Saturation field of competing exchange on a five-coordinated hexagonal net, J = (−1, 1, 1)

Spins 1/2 sit on an infinite five-coordinated hexagonal net. Its 3D cell has six sites (A1 to A6), and A2(1,1,0) is A2 shifted by (1,1,0) cells. Each cell's 15 bonds form three symmetry classes:
class 1, J₁ = −1: A1–A2(1,1,0), A1–A5(0,−1,0), A2–A6(1,0,−1), A3–A4(−1,−1,0), A3–A6(0,1,0), A4–A5(−1,0,−1) (making chains)
class 2, J₂ = 1: A1–A2, A1–A5, A2–A6(0,0,−1), A3–A4, A3–A6, A4–A5(0,0,−1) (making chains)
class 3, J₃ = 1: A1–A3, A2–A4, A5–A6 (making dimers)
H = Σ J Sᵢ·Sⱼ − h Σ Sᶻᵢ counts each bond once, with ħ = 1. Bound h*, the least h at which the fully polarized state is a ground state.

Bounds are rounded outwards (lower ones down, upper ones up). Gaps come from the printed bounds.

Let p₁, p₂, p₃ average the singlet projector Π = 1/4 − S·S by class, and n average ν = 1/2 − Sᶻ. A cell's energy exceeds the polarized state's by 6p₁ − 6p₂ − 3p₃ + 6hn. Since 0 ≤ Πᵢⱼ ≤ νᵢ + νⱼ, and the antiferromagnetic couplings sum to 3 at A1, h* ≤ 3.

Give a magnon, or one flipped spin, the amplitudes u = −3, 2, 3, −2, 2, −2 on A1, A2, A3, A4, A5, A6, changing sign with each step along the second axis. A bond's Π is then (Δu)²/2, and by class Σ(Δu)² is 4 × 1² + 2 × 4² = 36, 2 × 4² + 4 × 5² = 132 and 2 × 4² + 6² = 68. So h* ≥ (−36 + 132 + 68)/(2 × 34) = 41/17 > 2.411.

This optimized state lies below the polarized one for h under its entry, by interval arithmetic.
state | h* ≥
one magnon, with Bloch phases (120°, 120°, 0°) per cell | 2.679
A search for compact bound states of two, three or four magnons found none that beats one magnon.

Spread the coefficients of 6p₁ − 6p₂ − 3p₃ + 6hn over a cluster to make an operator W, perhaps with added terms whose weights cancel over equivalent places. If W ≥ 0, then summing its symmetry copies shows that no state lies below the polarized one, so h* ≤ h. Here are two of 38 clusters tried with tuned weights, each the best trade-off of bound and simplicity in its size range:
I, a hexagon with two of its 18 neighbours: A1, A2, A6(1,0,−1), A2(1,0,0), A1(0,−1,0), A5(0,−1,0), A3, A4
II, a hexagon with four of its 18 neighbours: A1, A2, A6(1,0,−1), A2(1,0,0), A1(0,−1,0), A5(0,−1,0), A3, A4, A1(1,0,0), A2(0,−1,0)
The table has the best h at which a search by Newton's method certified each, to 0.001, with the number of free weights in brackets.
cluster | sites | equal weights | tuned weights | added pair terms | added three-site terms | gap relative to 2.679 | seconds
I | 8 | 3.657 | 2.733 (6) | 2.733 (14) | 2.733 (22) | 2.0% | 1
II | 10 | 3.750 | 2.733 (8) | 2.680 (24) | 2.680 (53) | 0.037% | 2

At h = 2.74, number the sites of I from 1 to 8 and share out these weights evenly:
Π, class 1, total 6: 4 over 1–6, 2–3; 2 over 4–5
Π, class 2, total −6: −2 over 1–2; −4 over 3–4, 5–6; 0 over 7–8
Π, class 3, total −3: −3 over 1–7, 2–8
ν, total 16.44: 6.48 over 1, 2; 3.48 over 3, 6; 3.47 over 4, 5; 3.01 over 7, 8
With 1 to 6 flipped spins, W's lowest levels are 0.0048, 0.13, 0.36, 1.0, 3.8, 7.3, and no other sector of flipped spins goes below the least of them. Interval Cholesky factorization proves W ≥ 0.0048 outside the polarized state, where it vanishes, so h* ≤ 2.74. The table's 2.733 comes from a separate certificate at that h, with the weights tuned to seven decimals.

The best upper bound is the table's entry for II with added pair terms, whose certificate isn't printed. So 2.679 ≤ h* ≤ 2.680. The two sides are only 0.001 apart.